Two strictly correlated electrons in a dome-shaped cloud

In continuous three-dimensional space, two electrons have a density ρ ∝ √(1 − r²/4) for r < 2. Pairs at distance d repel with w = exp(−d/5)/d. V is the least mean repulsion of any plan, a joint distribution of the two positions with density ρ.

Bounds on the repulsion are rounded outwards (lower ones down, upper ones up). Gaps come from the printed numbers.

The distance is at most r₁ + r₂, with equality on opposite sides of the centre. Its mean is therefore at most ∫rρ ≈ 2.716, and as w is falling and convex, V ≥ w(∫rρ) ≥ 0.213. Convexity also makes it best to match small radii with large ones, since swapping partners brings two distances closer together whenever one pair has both larger radii. With N(r) the mean number within r, the optimal plan has N(r₁) = t and N(r₂) = 2 − t, for t uniform in (0, 1). The two radii meet at r = 1.41.

To bound its energy, cut t into K equal slices. Since w is convex, a pair's mean repulsion in a slice is at least w at its mean distance (Jensen), and at most the chord of w there, drawn across all distances that the positions' ranges allow (w at the least, if they are unbounded). For K = 5, with the chords from unrounded radii:
t | inner radius | outer radius | mean distance | repulsion ≥ | ≤
0 to 0.2 | 0 to 0.791 | 1.84 to 2.00 | 0.5900 + 1.904 | 0.2434 | 0.2586
0.2 to 0.4 | 0.791 to 1.01 | 1.73 to 1.84 | 0.9072 + 1.781 | 0.2172 | 0.2187
0.4 to 0.6 | 1.01 to 1.17 | 1.62 to 1.73 | 1.090 + 1.676 | 0.2079 | 0.2088
0.6 to 0.8 | 1.17 to 1.30 | 1.52 to 1.62 | 1.2338 + 1.5734 | 0.2031 | 0.2039
0.8 to 1 | 1.30 to 1.41 | 1.41 to 1.52 | 1.357 + 1.468 | 0.2011 | 0.2017

Averaging over the slices, with the last upper bound standing for V in gap/V:
K | V ≥ | V ≤ | gap/V | time
1 | 0.213 | 0.283 | 33% | <0.01 s
2 | 0.2142 | 0.2324 | 8.5% | <0.01 s
5 | 0.21454 | 0.21834 | 1.8% | 0.01 s
20 | 0.21474 | 0.21511 | 0.17% | 0.03 s
100 | 0.2147737 | 0.2147991 | 0.012% | 0.2 s
500 | 0.21477650 | 0.21477843 | 0.00090% | 0.8 s

The dual certificate is the Kantorovich potential u, with u′(r) = w′(r + f), where f is the partner's radius, and u(∞) = 0. Then u(r₁) + u(r₂) − w(d) is greatest on the plan, where it equals 0.618, so V = ∫ρu − 0.618. Uncertified values:
r | N(r) | f | w(r + f) | u(r) | u(f)
0.29 | 0.010 | 1.98 | 0.280 | 0.559 | 0.339
0.49 | 0.049 | 1.94 | 0.253 | 0.526 | 0.346
0.72 | 0.152 | 1.866 | 0.231 | 0.492 | 0.356
0.91 | 0.299 | 1.78 | 0.217 | 0.468 | 0.367
1.1 | 0.510 | 1.67 | 0.207 | 0.445 | 0.381
1.2 | 0.648 | 1.60 | 0.204 | 0.433 | 0.389
1.3 | 0.803 | 1.52 | 0.202 | 0.422 | 0.398
1.4 | 0.975 | 1.43 | 0.201 | 0.411 | 0.408
1.6 | 1.352 | 1.20 | 0.204 | 0.389 | 0.433
1.7 | 1.547 | 1.054 | 0.209 | 0.377 | 0.450
1.9 | 1.900 | 0.624 | 0.239 | 0.352 | 0.506